A particle in a wavy disc with the harmonics 1, 2 and 3

A hard wall follows (1.5ρ cos t, ρ sin t), with ρ = 1 + 0.15 cos t + 0.1 cos 2t − 0.05 cos 3t. Bound the lowest eigenvalue λ of the continuum −∇² inside.

Bounds, including those on the sums u and v, are rounded outwards (lower ones down, upper ones up). Percentages come from the printed bounds.

The area is 1.52625π, so Faber–Krahn gives λ ≥ 3.789. In polar coordinates, these two sums solve −∇²ψ = k²ψ exactly, for k = 2.06 and 2.13:

u = J₀(2.06r) + 0.46 J₁(2.06r) cos θ + 0.92 J₂(2.06r) cos 2θ − 0.02 J₃(2.06r) cos 3θ
v = J₀(2.13r) + 0.48 J₁(2.13r) cos θ + 0.88 J₂(2.13r) cos 2θ − 0.03 J₃(2.13r) cos 3θ

Along the part of the wall that symmetry doesn't repeat, with each term rounded to three decimals and left out if that gives zero:

t | r, θ | u on the wall | v on the wall
0° | 1.800, 0.0° | −0.400 + 0.023 + 0.393 − 0.008 = 0.008 | −0.403 + 0.354 − 0.013 = −0.062
15° | 1.761, 10.1° | −0.394 + 0.038 + 0.380 − 0.007 = 0.017 | −0.401 + 0.016 + 0.346 − 0.011 = −0.050
30° | 1.642, 21.1° | −0.361 + 0.080 + 0.322 − 0.003 = 0.038 | −0.380 + 0.062 + 0.300 − 0.005 = −0.023
45° | 1.455, 33.7° | −0.259 + 0.130 + 0.172 + 0.001 = 0.044 | −0.292 + 0.120 + 0.165 + 0.002 = −0.005
60° | 1.232, 49.1° | −0.067 + 0.147 − 0.059 + 0.004 = 0.025 | −0.108 + 0.146 − 0.058 + 0.006 = −0.014
75° | 1.028, 68.1° | 0.156 + 0.097 − 0.251 + 0.003 = 0.005 | 0.116 + 0.100 − 0.250 + 0.004 = −0.030
90° | 0.900, 90.0° | 0.309 − 0.294 = 0.015 | 0.272 − 0.294 = −0.022
105° | 0.874, 111.9° | 0.340 − 0.100 − 0.203 − 0.002 = 0.035 | 0.305 − 0.104 − 0.204 − 0.003 = −0.006
120° | 0.945, 130.9° | 0.255 − 0.175 − 0.045 − 0.002 = 0.033 | 0.216 − 0.181 − 0.045 − 0.003 = −0.013
135° | 1.094, 146.3° | 0.080 − 0.210 + 0.144 − 0.001 = 0.013 | 0.039 − 0.213 + 0.142 − 0.001 = −0.033
150° | 1.281, 158.9° | −0.115 − 0.197 + 0.316 + 0.002 = 0.006 | −0.155 − 0.194 + 0.308 + 0.004 = −0.037
165° | 1.438, 169.9° | −0.247 − 0.160 + 0.419 + 0.005 = 0.017 | −0.281 − 0.149 + 0.402 + 0.008 = −0.020
180° | 1.500, 180.0° | −0.289 − 0.140 + 0.447 + 0.006 = 0.024 | −0.319 − 0.126 + 0.426 + 0.010 = −0.009

A fine grid with a bound on the second derivative proves u ≥ 0.0044 and v ≤ −0.0045 on the whole wall. As v(0) = 1, a nodal domain of v lies inside, so λ ≤ 2.13² = 4.5369. If u were negative somewhere inside, that nodal domain would have the level 2.06², and so by Faber–Krahn an area of at least 1.362π. For r ≤ 0.45, |Jₘ(x)| ≤ (x/2)ᵐ/m! gives u ≥ J₀(0.927) − 0.313 > 0. The remaining area 1.32375π is too small. So u is positive, and by Barta λ ≥ 2.06² = 4.2436. Linear programs for the coefficients, which must leave a margin for the gaps in the grid, give:

highest order | lower | upper | gap/upper | time
0 | 1.78 | none found | – | 0.1 s
1 | 2.10 | 7.15 | 71% | 0.3 s
2 | 4.27 | 4.51 | 5.3% | 0.5 s
4 | 4.34 | 4.47 | 2.9% | 0.6 s
7 | 4.377 | 4.408 | 0.70% | 1.1 s
11 | 4.3885 | 4.3964 | 0.18% | 1.5 s
17 | 4.3906 | 4.3942 | 0.082% | 1.9 s

The best lower bound, 4.3906, beats Faber–Krahn by 16%.